Local energies for hard-core bosons on a graph of six sites and eight bonds

The bonds ⟨ij⟩ are 1–2, 2–3, 2–4, 2–5, 3–5, 3–6, 4–5, 4–6. N bosons, at most one to a site, have H = Σ [V nᵢnⱼ − t(bᵢ†bⱼ + bⱼ†bᵢ)]. Enclose the lowest eigenvalue E₀ for
  (a) N = 3; t = 1; V = 4
  (b) N = 3; t = 1 on 1–2, 2–5, 3–6, 4–6 and 3 elsewhere; V = 2 on 3–6, 4–6, 3 on 1–2, 3–5, 4–5 and −4 elsewhere

Bounds are rounded outwards (lower ones down, upper ones up). Percentages come from the rounded numbers as printed.

(a) No off-diagonal element is positive, so by Perron–Frobenius some ground state is nonnegative and has every symmetry. Up to the site permutation (3 4), the amplitudes (with their weights) are ψ₁ on 111000 (2), ψ₂ on 110010 (1), ψ₃ on 110001 (1), ψ₄ on 101100 (1), ψ₅ on 101010 (2), ψ₆ on 101001 (2), ψ₇ on 100011 (1), ψ₈ on 011100 (1), ψ₉ on 011010 (2), ψ₁₀ on 011001 (2), ψ₁₁ on 010011 (1), ψ₁₂ on 001110 (1), ψ₁₃ on 001101 (1), ψ₁₄ on 001011 (2). The weight w counts the configurations that share an amplitude. H is symmetric for the squared norm Σ wψ², and ⟨H⟩ = Σ wψ(Hψ)/Σ wψ². On the amplitudes, H acts as
  (Hψ)₁ = 8ψ₁ − ψ₂ − ψ₃ − ψ₄ − ψ₅
  (Hψ)₂ = −2ψ₁ + 8ψ₂ − 2ψ₅
  (Hψ)₃ = −2ψ₁ + 4ψ₃ − 2ψ₆ − ψ₇
  (Hψ)₄ = −2ψ₁ − 2ψ₅ − 2ψ₆ − ψ₈
  (Hψ)₅ = −ψ₁ − ψ₂ − ψ₄ + 4ψ₅ − ψ₇ − ψ₉
  (Hψ)₆ = −ψ₃ − ψ₄ + 4ψ₆ − ψ₇ − ψ₁₀
  (Hψ)₇ = −ψ₃ − 2ψ₅ − 2ψ₆ − ψ₁₁
  (Hψ)₈ = −ψ₄ + 8ψ₈ − 2ψ₉ − 2ψ₁₀ − ψ₁₂
  (Hψ)₉ = −ψ₅ − ψ₈ + 12ψ₉ − ψ₁₁ − ψ₁₂
  (Hψ)₁₀ = −ψ₆ − ψ₈ + 8ψ₁₀ − ψ₁₁ − ψ₁₃ − ψ₁₄
  (Hψ)₁₁ = −ψ₇ − 2ψ₉ − 2ψ₁₀ + 4ψ₁₁ − 2ψ₁₄
  (Hψ)₁₂ = −ψ₈ − 2ψ₉ + 8ψ₁₂ − 2ψ₁₄
  (Hψ)₁₃ = −2ψ₁₀ + 8ψ₁₃ − 2ψ₁₄
  (Hψ)₁₄ = −ψ₁₀ − ψ₁₁ − ψ₁₂ − ψ₁₃ + 8ψ₁₄
The row sums are 4, 4, −1, −7, −1, 0, −6, 2, 8, 3, −3, 3, 4, 4, so E₀ ≥ −7 (Gershgorin).

For any positive ψ, the lowest level is a weighted average of the entry-by-entry ratios Hψ/ψ, as the overlap of ψ with that nonnegative ground state shows. So the least ratio is a lower bound (Barta), while ⟨H⟩ is an upper bound. ψ = (1, 1, 2, 5, 2, 2, 5, 1, 1, 1, 2, 1, 1, 1) gives Hψ = (−2, 2, −3, −11, −5, −5, −12, −2, 6, 1, −3, 3, 4, 3), with ratios −2, 2, −1.5, −2.2, −2.5, −2.5, −2.4, −2, 6, 1, −1.5, 3, 4, 3. The least gives E₀ ≥ −5/2 = −2.5, and ⟨H⟩ = (−4 + 2 − 6 − 55 − 20 − 20 − 60 − 2 + 12 + 2 − 6 + 3 + 4 + 6)/(2 + 1 + 4 + 25 + 8 + 8 + 25 + 1 + 2 + 2 + 4 + 1 + 1 + 2) = −72/43 ≤ −1.6744.

ψ = (4, 3, 8, 20, 8, 8, 20, 3, 2, 2, 5, 1, 1, 1) gives Hψ = (−7, 0, −12, −43, −17, −18, −45, −5, 7, −2, −10, −1, 2, −1), with ratios of about −1.75, 0, −1.5, −2.15, −2.125, −2.25, −2.25, −1.67, 3.5, −1, −2, −1, 2, −1. The least gives E₀ ≥ −9/4 = −2.25, and ⟨H⟩ = (−56 − 96 − 860 − 272 − 288 − 900 − 15 + 28 − 8 − 50 − 1 + 2 − 2)/(32 + 9 + 64 + 400 + 128 + 128 + 400 + 9 + 8 + 8 + 25 + 1 + 1 + 2) = −2518/1215 ≤ −2.0724.

Hence −2.25 ≤ E₀ ≤ −2.0724, a gap of 8.6% of the trial energy's depth below the best unsymmetrized configuration (at 0). Numerically (uncertified) E₀ ≈ −2.1030, so the lower bound has 83% of the slack.

(b) Now
  (Hψ)₁ = −ψ₁ − 3ψ₂ − ψ₃ − 3ψ₄ − ψ₅
  (Hψ)₂ = −6ψ₁ − ψ₂ − 6ψ₅
  (Hψ)₃ = −2ψ₁ + 3ψ₃ − 6ψ₆ − ψ₇
  (Hψ)₄ = −6ψ₁ − 6ψ₅ − 2ψ₆ − ψ₈
  (Hψ)₅ = −ψ₁ − 3ψ₂ − 3ψ₄ + 3ψ₅ − ψ₇ − ψ₉
  (Hψ)₆ = −3ψ₃ − ψ₄ + 2ψ₆ − 3ψ₇ − ψ₁₀
  (Hψ)₇ = −ψ₃ − 2ψ₅ − 6ψ₆ − ψ₁₁
  (Hψ)₈ = −ψ₄ − 8ψ₈ − 6ψ₉ − 2ψ₁₀ − ψ₁₂
  (Hψ)₉ = −ψ₅ − 3ψ₈ − 5ψ₉ − ψ₁₁ − 3ψ₁₂
  (Hψ)₁₀ = −ψ₆ − ψ₈ − 2ψ₁₀ − 3ψ₁₁ − 3ψ₁₃ − ψ₁₄
  (Hψ)₁₁ = −ψ₇ − 2ψ₉ − 6ψ₁₀ − 4ψ₁₁ − 6ψ₁₄
  (Hψ)₁₂ = −ψ₈ − 6ψ₉ + 6ψ₁₂ − 2ψ₁₄
  (Hψ)₁₃ = −6ψ₁₀ + 4ψ₁₃ − 6ψ₁₄
  (Hψ)₁₄ = −ψ₁₀ − 3ψ₁₁ − ψ₁₂ − 3ψ₁₃ + 5ψ₁₄
The row sums are −9, −13, −6, −15, −6, −6, −10, −18, −13, −11, −19, −3, −8, −3, so E₀ ≥ −19.

ψ = (1, 1, 1, 2, 1, 1, 1, 5, 3, 3, 4, 2, 2, 2) gives Hψ = (−12, −13, −6, −19, −11, −9, −13, −68, −41, −32, −53, −15, −22, −13), with ratios of about −12, −13, −6, −9.5, −11, −9, −13, −13.6, −13.67, −10.67, −13.25, −7.5, −11, −6.5. The least gives E₀ ≥ −41/3 ≥ −13.6667, and ⟨H⟩ = (−24 − 13 − 6 − 38 − 22 − 18 − 13 − 340 − 246 − 192 − 212 − 30 − 44 − 52)/(2 + 1 + 1 + 4 + 2 + 2 + 1 + 25 + 18 + 18 + 16 + 4 + 4 + 8) = −625/53 ≤ −11.7924.

ψ = (3, 4, 2, 5, 3, 2, 3, 19, 11, 6, 9, 5, 4, 3) gives Hψ = (−35, −40, −15, −59, −35, −22, −29, −240, −139, −75, −115, −61, −38, −35), with ratios of about −11.67, −10, −7.5, −11.8, −11.67, −11, −9.67, −12.63, −12.64, −12.5, −12.78, −12.2, −9.5, −11.67. The least gives E₀ ≥ −115/9 ≥ −12.7778, and ⟨H⟩ = (−210 − 160 − 30 − 295 − 210 − 88 − 87 − 4560 − 3058 − 900 − 1035 − 305 − 152 − 210)/(18 + 16 + 4 + 25 + 18 + 8 + 9 + 361 + 242 + 72 + 81 + 25 + 16 + 18) ≤ −12.3767.

Hence −12.7778 ≤ E₀ ≤ −12.3767, a gap of 9.2% of the trial energy's depth below the best unsymmetrized configuration (at −8). Numerically E₀ ≈ −12.4667, so the lower bound has 78% of the slack.